The order of the low levels of NeB¹³⁺ at R = 1 bohr

Two electrons move in the continuum around fixed nuclei: Ne and B are a distance R apart, where R = 1. In atomic units Ĥ = h₁ + h₂ + 1/r₁₂, with h = −∇²/2 − 10/r_Ne − 5/r_B. Energies omit the nuclear repulsion, 50/1 = 50. The point group is C∞v, of whose rotations about the z axis only multiples of 45° are used to sort the states. Levels are numbered 1¹Σ⁺, 2¹Σ⁺, … in each sector. How much of their order can be proved?

Bounds are rounded outwards (lower ones down, upper ones up). Gaps come from the printed numbers.

The states of h below −7.4 are counted by the eigenvalues above 1 of its Birman–Schwinger kernel. Expanding that in 1300 Sturmians, with a bound on the rest, shows that eigenvalue number 19 is at most 0.957, so there are only 18: 8×σ + 4×π + δ. Gaussian orbitals |i⟩ approximate those, and π + 3×σ more allow for correlation. Bounds on their residuals prove h ≥ Σ eᵢ|i⟩⟨i| − 7.4(1 − P), where P projects on all 23. These are the main ones used below, with their radius about the centre of charge, their mean inverse distance from each kind of centre (which shows where they sit) and their e:

orbital | √⟨r²⟩ | ⟨1/r_Ne⟩ | ⟨1/r_B⟩ | e
1σ | 0.374 | 10.00 | 1.00 | −55.011
2σ | 0.663 | 1.24 | 4.47 | −23.065
3σ | 0.558 | 2.38 | 2.20 | −17.837
1π | 0.603 | 2.50 | 1.01 | −17.356
4σ | 0.79 | 2.58 | 0.78 | −16.328
2π | 0.88 | 1.24 | 1.53 | −11.682
5σ | 1.1 | 1.02 | 1.29 | −10.345
1δ | 0.99 | 1.22 | 0.90 | −9.659

Without repulsion a configuration has its bare energy, the sum of its e. A state with an electron outside P is only known to lie above −55.011 − 7.4 = −62.411, a ceiling on every bound from these orbitals. Bazley's projection restores part of the repulsion: by Cauchy–Schwarz, 1/r₁₂ is at least the operator that is (Q r₁₂ Q)⁻¹ on a set Q of configurations and 0 elsewhere, so that replacement lowers every level. Here Q holds all 529 products, and the true Ĥ in the same space gives upper bounds (8.1 s). Each gap is relative to the level's distance below the one-electron ion at −55.006.

level | leading configuration (uncertified) | its bare energy | lower | upper | gap
1¹Σ⁺ | (1σ)² over 99% | −55.011 − 55.011 = −110.022 | −104.595 | −103.899 | 1.4%
1³Σ⁺ | 1σ 2σ over 99% | −55.011 − 23.065 = −78.076 | −76.924 | −76.902 | 0.10%
2¹Σ⁺ | 1σ 2σ 99% | −55.011 − 23.065 = −78.076 | −76.904 | −76.874 | 0.14%
2³Σ⁺ | 1σ 3σ 98% | −55.011 − 17.837 = −72.848 | −70.953 | −70.888 | 0.41%
3¹Σ⁺ | 1σ 3σ 97% | −55.011 − 17.837 = −72.848 | −70.711 | −70.537 | 1.1%
1³Π | 1σ 1π 99% | −55.011 − 17.356 = −72.367 | −70.247 | −70.164 | 0.55%
1¹Π | 1σ 1π 98% | −55.011 − 17.356 = −72.367 | −70.063 | −69.893 | 1.1%
3³Σ⁺ | 1σ 4σ 98% | −55.011 − 16.328 = −71.339 | −69.335 | −69.268 | 0.47%
4¹Σ⁺ | 1σ 4σ 98% | −55.011 − 16.328 = −71.339 | −69.089 | −68.910 | 1.3%
2³Π | 1σ 2π 99% | −55.011 − 11.682 = −66.693 | −65.569 | −65.478 | 0.87%
2¹Π | 1σ 2π 98% | −55.011 − 11.682 = −66.693 | −65.535 | −65.420 | 1.1%
4³Σ⁺ | 1σ 5σ 98% | −55.011 − 10.345 = −65.356 | −64.473 | −64.398 | 0.80%
5¹Σ⁺ | 1σ 5σ 97% | −55.011 − 10.345 = −65.356 | −64.455 | −64.370 | 0.91%
1³Δ | 1σ 1δ over 99% | −55.011 − 9.659 = −64.670 | −63.619 | −63.448 | 2.0%
1¹Δ | 1σ 1δ over 99% | −55.011 − 9.659 = −64.670 | −63.618 | −63.442 | 2.1%

The same calculation puts every other level at −62.818 or above, so exactly 5·1 + 3·2 + 4·3 + 3·6 = 41 states lie lower, counting each level's spin and spatial degeneracy. The proved order is 1¹Σ⁺ < {1³Σ⁺, 2¹Σ⁺} < 2³Σ⁺ < 3¹Σ⁺ < 1³Π < 1¹Π < 3³Σ⁺ < 4¹Σ⁺ < {2³Π, 2¹Π} < {4³Σ⁺, 5¹Σ⁺} < {1³Δ, 1¹Δ}, with overlapping enclosures in braces.

Separate Temple–Lehmann bounds with correlated Gaussians narrow 1¹Σ⁺ to [−103.9207477, −103.9207006], 1³Σ⁺ to [−76.906276, −76.905665], 2¹Σ⁺ to [−76.8829, −76.8777], 3¹Σ⁺ to [−70.575, −70.562], 1³Π to [−70.18372, −70.17632] and 4¹Σ⁺ to [−68.9486, −68.9405]. That sharpens the order to 1¹Σ⁺ < 1³Σ⁺ < 2¹Σ⁺ < 2³Σ⁺ < 3¹Σ⁺ < 1³Π < 1¹Π < 3³Σ⁺ < 4¹Σ⁺ < {2³Π, 2¹Π} < {4³Σ⁺, 5¹Σ⁺} < {1³Δ, 1¹Δ}.

Where one configuration makes up at least half of both a triplet and a singlet of the same symmetry, the best of these enclosures test Hund's rule. The means are those of the pure configuration in each spin:

configuration | levels | ⟨r₁₂⟩ | ⟨1/r₁₂⟩ | singlet − triplet | lower level
1σ 2σ | 1³Σ⁺, 2¹Σ⁺ | 0.932, 0.929 | 1.20, 1.24 | [0.022765, 0.028576] | triplet
1σ 3σ | 2³Σ⁺, 3¹Σ⁺ | 0.649, 0.630 | 1.99, 2.36 | [0.313, 0.391] | triplet
1σ 1π | 1³Π, 1¹Π | 0.537, 0.509 | 2.26, 2.60 | [0.11332, 0.29072] | triplet
1σ 4σ | 3³Σ⁺, 4¹Σ⁺ | 0.573, 0.556 | 2.09, 2.51 | [0.3194, 0.3945] | triplet
1σ 2π | 2³Π, 2¹Π | 0.998, 0.994 | 1.21, 1.26 | [−0.057, 0.149] | undecided
1σ 5σ | 4³Σ⁺, 5¹Σ⁺ | 1.22, 1.22 | 0.978, 1.01 | [−0.057, 0.103] | undecided
1σ 1δ | 1³Δ, 1¹Δ | 0.955, 0.955 | 1.22, 1.22 | [−0.170, 0.177] | undecided